Lower bounds from smaller clusters, for ⁹Be p̄ μ⁻ μ⁻

Four point charges move in continuous three-dimensional space, with H = Σ pᵢ²/2mᵢ + Σᵢ<ⱼ qᵢqⱼ/rᵢⱼ and ħ = 1. Particles 1 to 4 are ⁹Be, p̄, μ⁻, μ⁻, with charges +4, −1, −1, −1 and masses 79.43, 8.88, 1, 1 in muon masses, so that energies are in muonic hartree. Only Coulomb forces act, and nothing decays. E is the bottom of the spectrum, at zero total momentum, with identical particles symmetric in space. Labels such as 12 name groups of particles. Bound E by splitting H.

Bounds are rounded outwards (lower ones down, upper ones up). Gaps, and percentages of them, come from the printed numbers.

If H is split into pieces, E is at least the sum of their ground energies. An attraction −g/r with kinetic energy νk²/2, where the momentum k is conjugate to the separation, has the ground energy −g²/(2ν). An isolated pair has ν = 1/mᵢ + 1/mⱼ:
attracting pairs | g | ν | energy alone
12 | 4 | 1/79.43 + 1/8.88 | −63.90
13, 14 | 4 | 1/79.43 + 1 | −7.901

Drop the repulsions (23, 24, 34) and divide each particle's kinetic energy equally among its attractions. Rounded down, the pairs get ν₁₂ = 0.1168; ν₁₃ = ν₁₄ = 1.004, so E ≥ −½[16/0.1168 + 2 × 16/1.004] ≥ −84.43. Better, particle 1 gives all to 12. Then ν₁₂ = 0.1252; ν₁₃ = ν₁₄ = 1, and E ≥ −½[16/0.1252 + 2 × 16/1] ≥ −79.90. Letting each k mix in the other particles' momenta was found to gain under 2%.

A triple can also keep part of a repulsion. Each takes a positive part of the kinetic form, which fixes its three ν (rounded here, with their shares of the isolated values; the rest of each is spent in triples that lack that pair). Its energy is at least inf (hφ)/φ for its Hamiltonian h and any φ > 0 (Barta). Here log φ is a polynomial of 255 terms in compactified distances, and Bernstein expansions verify the infimum. With optimized shares:
123 (and likewise 124): potential −2/r₁₂ − 1.36/r₁₃ + 1/r₂₃, with ν₁₂ = 0.06260 (50%), ν₁₃ = 0.14990 (15%), ν₂₃ = 0.19260 (17%). Its pair 12 alone would have −31.95, and the triple is above −32.488.
134: potential −2.64/r₁₃ − 2.64/r₁₄ + 1/r₃₄, with ν₁₃ = 0.8624 (85%), ν₁₄ = 0.8624 (85%), ν₃₄ = 1.6797 (84%). Its pair 13 alone would have −4.041, and the triple is above −6.353.
So E ≥ −2 × 32.488 − 6.353 ≥ −71.33.

From above, 200 correlated Gaussians give E ≤ −71.15, in ball arithmetic. Relative to that energy:
pieces | E ≥ | gap | seconds
pairs, equal shares | −84.43 | 19% | –
pairs, tuned shares | −79.90 | 12% | –
triples | −71.33 | 0.25% | 38
Thus −71.33 ≤ E ≤ −71.15, from the row for triples. Triples close 98% of the gap that pairs leave.

The rest is uncertified. The triples' own trial energies add up to −71.17, so up to about 89% of their gap comes from bounding them, and the rest from the splitting. With the repulsions dropped, the best triples would give about −79.7. In the Gaussian state the repulsion is 5.30 (23, 24) and 1.57 (34), or 79% of the pairs' gap of 8.75. Each triple's mean in that state exceeds its bound. The last column is the loss, relative to |E|, of the best splitting without that triple and its copies.
triple | mean | excess, over all copies | loss without it
123 (×2) | −32.411 | 0.154 | 8.8%
134 | −6.337 | 0.016 | 2.4%

The relaxations' optimal ⟨1/r⟩, beside the Gaussian state's:
pairs | coupling | triples' optimum | Gaussians
12 | −4 | 32 | 31.9
13, 14 | −4 | 2.7 | 2.69
23, 24 | +1 | 2.7 | 2.65
34 | +1 | 1.6 | 1.57